Width of the second band of the optical superlattice 4 cos 6x + 8 cos 10x

An atom on the infinite line has H = −d²/dx² + V with V = 4 cos 6x + 8 cos 10x, of period π, in recoil units. Bound the width of band 2, counting the lowest as 1.

Bounds are rounded outwards (lower ones down, upper ones up). Percentages, and bounds on the width for this V, come from the printed numbers.

V is even, so by Floquet theory gap n lies between the levels aₙ and bₙ that grow out of cos nx and sin nx. Band 2 runs from max(a₁, b₁) to min(a₂, b₂), and bounding all four as below shows that these are a₁ and a₂. Adding the amplitudes gives V ≥ v = −12.

a₁ is the lowest level among cos x, cos 3x, cos 5x, …, where
V cos x = 2 cos 5x + 2 cos 7x + 4 cos 9x + 4 cos 11x
V cos 3x = 2 cos 3x + 4 cos 7x + 2 cos 9x + 4 cos 13x
V cos 5x = 2 cos x + 4 cos 5x + 2 cos 11x + 4 cos 15x
V cos 7x = 2 cos x + 4 cos 3x + 2 cos 13x + 4 cos 17x
V cos 9x = 4 cos x + 2 cos 3x + 2 cos 15x + 4 cos 19x
Twice the mean of f(H − E)g, for f and g up to cos 9x, is the matrix

  [1 − E, 0, 2, 2, 4]
  [0, 11 − E, 0, 4, 2]
  [2, 0, 29 − E, 0, 0]
  [2, 4, 0, 49 − E, 0]
  [4, 2, 0, 0, 81 − E]

At E = 0.58 its pivots in Gaussian elimination (exact in sign) are 0.420, 10.4, 18.9, 32.6 and −3.83. As one is negative, min–max gives a₁ < 0.58. On the omitted waves H − E ≥ q² + v − E, where q ≥ 11 is the wave number. So the Schur complement is at least the matrix minus Σ uuᵀ/(q² + v − E), with u each wave's column of couplings. For the lower bound take E = 0.43:

omitted | u | denominator
cos 11x | (4, 0, 2, 0, 0) | 121 − 12 − 0.43 = 108.57
cos 13x | (0, 4, 0, 2, 0) | 169 − 12 − 0.43 = 156.57
cos 15x | (0, 0, 4, 0, 2) | 225 − 12 − 0.43 = 212.57
cos 17x | (0, 0, 0, 4, 0) | 289 − 12 − 0.43 = 276.57
cos 19x | (0, 0, 0, 0, 4) | 361 − 12 − 0.43 = 348.57

The entries that change are
(1, 1): 0.57 − 16/108.57 ≈ 0.42263
(1, 3): 2 − 8/108.57 ≈ 1.92631
(2, 2): 10.57 − 16/156.57 ≈ 10.46781
(2, 4): 4 − 8/156.57 ≈ 3.94890
(3, 3): 28.57 − 4/108.57 − 16/212.57 ≈ 28.45789
(3, 5): 0 − 8/212.57 ≈ −0.03763
(4, 4): 48.57 − 4/156.57 − 16/276.57 ≈ 48.48660
(5, 5): 80.57 − 4/212.57 − 16/348.57 ≈ 80.50528

The pivots become 0.423, 10.5, 19.7, 33.3 and 1.52. As none is negative, a₁ ≥ 0.43.

a₂ is the second level among 1, cos 2x, cos 4x, …, where
V × 1 = 4 cos 6x + 8 cos 10x
V cos 2x = 2 cos 4x + 6 cos 8x + 4 cos 12x
V cos 4x = 2 cos 2x + 4 cos 6x + 2 cos 10x + 4 cos 14x
V cos 6x = 2 + 4 cos 4x + 2 cos 12x + 4 cos 16x
V cos 8x = 6 cos 2x + 2 cos 14x + 4 cos 18x
Up to cos 8x the matrix is

  [−2E, 0, 0, 4, 0]
  [0, 4 − E, 2, 0, 6]
  [0, 2, 16 − E, 4, 0]
  [4, 0, 4, 36 − E, 0]
  [0, 6, 0, 0, 64 − E]

At E = 3.09 its pivots are −6.18, 0.910, 8.51, 33.6 and −0.215. As two are negative, a₂ < 3.09. For the lower bound take E = 2.96:

omitted | u | denominator
cos 10x | (8, 0, 2, 0, 0) | 100 − 12 − 2.96 = 85.04
cos 12x | (0, 4, 0, 2, 0) | 144 − 12 − 2.96 = 129.04
cos 14x | (0, 0, 4, 0, 2) | 196 − 12 − 2.96 = 181.04
cos 16x | (0, 0, 0, 4, 0) | 256 − 12 − 2.96 = 241.04
cos 18x | (0, 0, 0, 0, 4) | 324 − 12 − 2.96 = 309.04

The entries that change are
(1, 1): −5.92 − 64/85.04 ≈ −6.67259
(1, 3): 0 − 16/85.04 ≈ −0.18815
(2, 2): 1.04 − 16/129.04 ≈ 0.91601
(2, 4): 0 − 8/129.04 ≈ −0.06200
(3, 3): 13.04 − 4/85.04 − 16/181.04 ≈ 12.90459
(3, 5): 0 − 8/181.04 ≈ −0.04419
(4, 4): 33.04 − 4/129.04 − 16/241.04 ≈ 32.94262
(5, 5): 61.04 − 4/181.04 − 16/309.04 ≈ 60.96613

The pivots become −6.67, 0.916, 8.54, 33.4 and 0.140. As only one is negative, a₂ ≥ 2.96.

So 2.38 ≤ a₂ − a₁ ≤ 2.66. With other numbers of waves in each sector:

waves | a₁ | a₂ | uncertainty/width | time
2 | [0.18, 1.01] | [1.5, 4.1] | 136% | 2 ms
3 | [0.36, 0.86] | [2.82, 3.68] | 54% | 2 ms
4 | [0.39, 0.78] | [2.82, 3.67] | 49% | 2 ms
5 | [0.43, 0.58] | [2.96, 3.09] | 11% | 2 ms
6 | [0.4472, 0.4483] | [2.96, 3.09] | 5.2% | 2 ms
7 | [0.4472, 0.4483] | [2.9715, 2.9760] | 0.22% | 2 ms
8 | [0.44733, 0.44769] | [2.97178, 2.97248] | 0.042% | 2 ms
9 | [0.44734, 0.44750] | [2.97178, 2.97246] | 0.033% | 2 ms
10 | [0.447344, 0.447381] | [2.971812, 2.971842] | 0.0027% | 2 ms
11 | [0.44734516, 0.44734530] | [2.971812, 2.971841] | 0.0012% | 2 ms
12 | [0.44734516, 0.44734530] | [2.97181319, 2.97181395] | 3.6×10⁻⁵% | 3 ms

The width therefore lies in [2.52446789, 2.52446879], about 84% of the free value 4 − 1.

A band's Wannier function is centred on x = 0 if its two edges have the same parity, and on π/2 otherwise (Kohn, Zak). Certified with up to 24 waves, and rounded outwards:

band | bottom | top | centre
1 | a₀ ≥ −0.551 | b₁ ≤ 0.367 | π/2
2 | a₁ ≥ 0.447 | a₂ ≤ 2.972 | 0
3 | b₂ ≥ 3.480 | b₃ ≤ 6.476 | 0
4 | a₃ ≥ 10.446 | b₄ ≤ 15.432 | π/2

Changing one amplitude:

amplitude of cos 10x | width of band 2
−8 | [2.52, 2.53]
0 | [2.85, 2.86]
4 | [2.70, 2.71]
8 | [2.52, 2.53]
16 | [2.13, 2.14]
24 | [1.72, 1.73]